The 3pσ level of an electron and the charges 3 and −2 at R = 5 bohr

An electron in ℝ³ has H = −½Δ − 3/r_A + 2/r_B in atomic units, with A and B fixed 5 apart. In ξ = (r_A+r_B)/5 and η = (r_B−r_A)/5, 3pσ has axial angular momentum m = 0, one node in ξ and one node in η. We enclose the 3pσ eigenvalue E.

Bounds are rounded outwards (lower ones down, upper ones up). Gaps and percentages come from the printed numbers, unless stated otherwise.

At R = 0 the level is the 3p state of charge 1, at −1/18. At large R, 3pσ becomes A's n = 3 parabolic state with n₁ = 1, n₂ = 1, at −1/2.

With E = −(2/25)p², 2r_Ar_B(H−E) splits into
X = −∂(ξ²−1)∂ + p²(ξ²−1) − 5ξ on ξ > 1 and Y = −∂(1−η²)∂ + p²(1−η²) − 25η on |η| < 1.
Let α be X's second eigenvalue, and β Y's second. Both grow with p, and they cancel at the p of 3pσ. So any p and λ with α ≥ λ ≥ −β prove E ≥ −(2/25)p², and the reverse inequalities prove the reverse.

For a lower bound take p = 1.52 and λ = 4.15, and put ν = 5/2p = 125/76 and x = 3.04(ξ−1). Expand in Laguerre functions, f = e^(−x/2) Σ cₖLₖ(x). X is the diagonal 6.08(k+1/2) − ν(ν−1) − 5, plus D†D with D = x d/dx + x/2 − 49/76. D†D is a sum of squares that link neighbouring k. Dropping the squares that reach k ≥ 3 can only lower X − 4.15. It leaves a diagonal tail ≥ 11.0 and this form, exact in the proof and rounded here:
−7.170c₀² − 1.090c₁² + 4.990c₂² + (0.6447c₀ + c₁)² + (−0.3553c₁ + 2c₂)².
Gaussian elimination, here and below on the exact form, gives the pivots −6.75 (c₀), 0.0973 (c₁), 3.80 (c₂). Each negative one counts an eigenvalue under λ, and with one negative pivot, α ≥ 4.15.

On series Σ (2l+1)uₗPₗ(η) of Legendre polynomials, Y + 4.15 has the form Σ [(2l+1)(l²+l−20.85)uₗ² + 25(l+1)(uₗ−uₗ₊₁)² + 2.3104(l+1)(l+2)(uₗ−uₗ₊₂)²/(2l+3)]. Dropping the squares that reach l ≥ 7 leaves a tail ≥ 35.15 and this symmetric 7×7 band matrix:
l | diagonal | to l+1 | to l+2 | pivot
0 | 5.690 | −25 | −1.540 | 5.69
1 | 21.22 | −50 | −2.772 | −88.6
2 | 56.25 | −75 | −3.961 | 92.2
3 | 121.0 | −100 | −5.134 | 62.9
4 | 227.6 | −125 | −6.301 | 58.3
5 | 380.8 | −150 | – | 74.9
6 | 431.3 | – | – | 69.5
With one negative pivot, β ≥ −4.15 and E ≥ −(2/25)(1.52)² ≥ −0.1849.

For an upper bound keep every square, but set the coefficients with k ≥ 3 or l ≥ 7 to zero, which can only raise α and β. At p = 1.5, λ = 4.05 and ν = 5/3, X − 4.05 gives
−7.161c₀² − 1.161c₁² + 4.839c₂² + (0.6667c₀ + c₁)² + (−0.3333c₁ + 2c₂)² + (−1.333c₂)²,
with pivots −6.72 (c₀), 0.0162 (c₁), −16.9 (c₂), so α < 4.05. Y + 4.05 gives Σ [(2l+1)(l²+l−20.95)uₗ² + 25(l+1)(uₗ−uₗ₊₁)² + 2.25(l+1)(l+2)(uₗ−uₗ₊₂)²/(2l+3)]:
l | diagonal | to l+1 | to l+2 | pivot
0 | 5.55 | −25 | −1.5 | 5.55
1 | 20.85 | −50 | −2.7 | −91.8
2 | 55.61 | −75 | −3.857 | 90.3
3 | 120.1 | −100 | −5 | 60.6
4 | 226.4 | −125 | −6.136 | 50.7
5 | 386.8 | −150 | – | 35.0
6 | 613.2 | – | – | −177
With 2 negative pivots, β < −4.05 and E < −0.1800.

Keeping N Laguerre and L Legendre terms, and tuning p, gives these bounds on E. The spreads are the distances between the two bounds on α, and on β, at the true p.
N | L | α spread | β spread | lower | upper | gap/(−E) | time
0 | 0 | – | – | −1.72 | none | – | 5 ms
3 | 3 | 0.009 | 18 | −0.579 | −0.048 | 293% | 8 ms
3 | 5 | 0.009 | 3 | −0.244 | −0.164 | 44% | 7 ms
3 | 7 | 0.009 | 0.07 | −0.1831 | −0.1811 | 1.1% | 8 ms
4 | 9 | 0.0008 | 0.0002 | −0.181435 | −0.181411 | 0.013% | 7 ms
5 | 11 | 9×10⁻⁵ | 2×10⁻⁷ | −0.1814195 | −0.1814173 | 0.0012% | 7 ms
6 | 11 | 1×10⁻⁵ | 2×10⁻⁷ | −0.18141828 | −0.18141797 | 0.00017% | 8 ms
8 | 11 | 4×10⁻⁷ | 2×10⁻⁷ | −0.181418087 | −0.181418073 | 7.7×10⁻⁶% | 7 ms
The first row, with no squares, solves 6p + 2.5/p − 6.25/p² = 28. With long cuts but one whole group of squares omitted, the bound is −1.02 without 25(1−η) (462% too low), −0.221 without p²(1−η²) (22% too low) and −0.210 without D†D (16% too low).

Uncertified, the eigenfunctions of X and Y for 3pσ have ⟨ξ⟩ = 1.838, ⟨ξ²⟩ = 3.910, ⟨η⟩ = 0.588 and ⟨η²⟩ = 0.427. So ⟨1/r_A⟩ = (2/5)(1.838 + 0.588)/(3.910 − 0.427) = 0.279, ⟨1/r_B⟩ = (2/5)(1.838 − 0.588)/(3.910 − 0.427) = 0.144. Their unrounded values give ⟨−½Δ⟩ = 0.368 and, by the virial theorem, dE/dR = −0.037.

Stretching the pair in 3pσ, cuts that reach a gap of 0.01% before rounding give:
R | p | N | L | E
2.5 | 0.50 | 5 | 8 | [−0.081531, −0.081524]
5 | 1.5 | 5 | 9 | [−0.18143, −0.18141]
8 | 2.9 | 4 | 11 | [−0.27156, −0.27153]
12 | 4.9 | 4 | 12 | [−0.33955, −0.33952]
20 | 9.0 | 4 | 15 | [−0.40125, −0.40123]
40 | 19 | 3 | 20 | [−0.45017, −0.45013]